The number of promoted electrons in H₂BCH₂ from energy bounds alone

H₂BCH₂ has the twofold axis z pointing from B to C, and its two ends twisted by τ from the planar (yz) form. It has B–H = 1.21 Å, B–C = 1.53 Å, C–H′ = 1.10 Å, ∠HBC = 120°, ∠H′CB = 123° and τ = 0°. Ĥ is the Coulomb Hamiltonian of 7 electrons (8 more are frozen) in 8 orbitals: 1b₂² 5a₁² 2b₂² 1b₁¹ of Hartree–Fock (ROHF) in cc-pVDZ, and the lowest 4 of the 6 virtual combinations closest to the STO-3G space. Its rounded integrals define a finite-basis problem, not the continuum one. Energies are in mEh, with totals counted from E(ROHF) = −64.826 Eh. The spin-averaged Fock levels are 1b₂ −589 (45% on C), 5a₁ −501, 2b₂ −461 (49% on H), 1b₁ −159 (82% on C), 2b₁ 292 (82% on B), 3b₂ 568 (34% on H′), 6a₁ 596 and 7a₁ 641 (50% on B). Percentages are uncertified weights of orbitals on sets of like atoms and, below, of vectors in excitations i → a of the ROHF determinant (only the largest are listed).

ψ is the lowest of 580 ²B₁ states (in C₂v), and A is the number of promoted electrons, the total occupation of the orbitals that ROHF leaves empty. Operators are projected on these states. Enclose ⟨A⟩ in ψ from the concavity of the lowest energy of Ĥ + λA, using a sharp floor under the second level and these trial states, found anew at each λ in fixed orbitals: configuration interaction truncated by excitation rank. Bounds are rounded outwards. Widths are taken from the printed bounds; other table entries, intermediate steps and diagnostics use unrounded values.

As exceptions, the worked example's bounds on ⟨A⟩, its δ, each λ* and ratios quoted in the text come from the printed numbers. The Ritz bound U is rounded up, and Temple's L down.

The ROHF value is 0. A's spectrum lies between A₋ = 0 and A₊ = 7. With ψ as a trial state, the lowest ²B₁ level of Ĥ + λA obeys E₀(λ) ≤ E₀(0) + λ⟨A⟩. So ⟨A⟩ is enclosed by a Ritz bound U ≥ E₀(0) and Temple's L = E − σ²/(β − E) ≤ E₀(±λ), where E and σ are a trial state's mean energy and spread. β is the second level (at λ = 0, 97% 1b₁ → 2b₁) rounded down, and is proved by an untimed Cholesky factorization after lifting the lowest state. λ is in mEh.

CISDT (244 functions) has U = −16.968. At λ = 200, L = −13.5281 − 13.700²/(535 + 13.5281) ≈ −13.871, so ⟨A⟩ ≥ (−13.871 + 16.968)/200 ≈ 0.015. At λ = −100, L = −19.4594 − 19.713²/(228 + 19.4594) ≈ −21.030, so ⟨A⟩ ≤ (−16.968 + 21.030)/100 ≈ 0.041.
λ | E | σ | β | L | ⟨A⟩
−500 | −206.444 | 68.0 | −211 | none | –
−200 | −22.846 | 23.2 | 124 | −26.506 | ≤ 0.048
−100 | −19.459 | 19.7 | 228 | −21.030 | ≤ 0.041
−50 | −18.127 | 18.4 | 280 | −19.258 | ≤ 0.046
−20 | −17.413 | 17.6 | 311 | −18.360 | ≤ 0.070
0 | −16.969 | 17.2 | 331 | −17.817 | –
50 | −15.952 | 16.2 | 382 | −16.608 | ≥ 0.007
100 | −15.052 | 15.2 | 434 | −15.569 | ≥ 0.013
200 | −13.528 | 13.7 | 535 | −13.871 | ≥ 0.015
500 | −10.385 | 10.5 | 839 | −10.516 | ≥ 0.012
1000 | −7.493 | 7.60 | 1343 | −7.536 | ≥ 0.009

Summed over excited states, the uncertified curvature −E₀″(0) is χ = 2×0.0556²/1392 (28% 5a₁ 2b₂ → 3b₂ 7a₁) + 2×0.0619²/1479 (49% 5a₁ 2b₂ → 3b₂ 7a₁) + 2×0.0634²/1485 (32% 5a₁ 2b₂ → 3b₂ 7a₁) + 2×0.0475²/1564 (24% 1b₂ 5a₁ → 3b₂ 6a₁) + … ≈ 5.83×10⁻⁵. If the uncertainty δ = U − L(0) = 0.849 and χ stayed constant, ±λ would give a width of 2δ/λ + χλ, which is least, 0.020, at λ* = √(1.698/(5.83×10⁻⁵)) ≈ 170. Of the actual 0.026, rounding aside, about 62% comes from the errors of L, 32% from curvature and the rest from the error of U. Upper bounds E cannot replace L: doing so at λ = ±5 would claim [0.02152, 0.02180], and miss the true 0.02204.

For each trial space, trying round λ in a range set by λ*, the excitation gap and A's spread, and with the width in units of 0.0220, the distance from ROHF's 0 to the uncertified true 0.0220:
trial | dimension | ms each | δ | λ* | best λ tried | lower | upper | width
ROHF | 1 | <0.1 | 81 | 1700 | 2000, −200 | A₋ | 1.1 | 50
CIS | 10 | 0.2 | 80 | 1700 | 2000, −200 | A₋ | 1.1 | 50
CISD | 74 | 0.3 | 1.2 | 200 | 200, −100 | 0.014 | 0.048 | 1.5
CISDT | 244 | 3 | 0.85 | 170 | 200, −100 | 0.015 | 0.041 | 1.2
CISDTQ | 454 | 11 | 0.0045 | 12 | ±10 | 0.0213 | 0.0229 | 0.073
CISDTQ5 | 560 | 20 | 0.0018 | 7.9 | ±10 | 0.02157 | 0.02253 | 0.044

From CISDT to CISDTQ5, δ shrinks 470-fold and the width 27-fold. The largest changes of occupation from ROHF are 1b₂ −0.008, 5a₁ −0.006, 2b₂ −0.008, 3b₂ +0.008 and 7a₁ +0.007 (uncertified).

Varying B–H, with new orbitals but λ kept near its best value above, CISDTQ5 gives:
B–H | ROHF value | β − U | δ | λ | lower | upper
1.10 Å | 0 | 336 | 0.00086 | ±5 | 0.02650 | 0.02722
1.21 Å | 0 | 348 | 0.0018 | ±10 | 0.02157 | 0.02253
1.40 Å | 0 | 343 | 0.0053 | ±10 | 0.0370 | 0.0394
1.60 Å | 0 | 335 | 0.016 | ±10 | 0.0714 | 0.0777
1.90 Å | 0 | 213 | 0.080 | ±10 | 0.150 | 0.176

So ⟨A⟩ is lower at 1.21 Å than at any other value shown.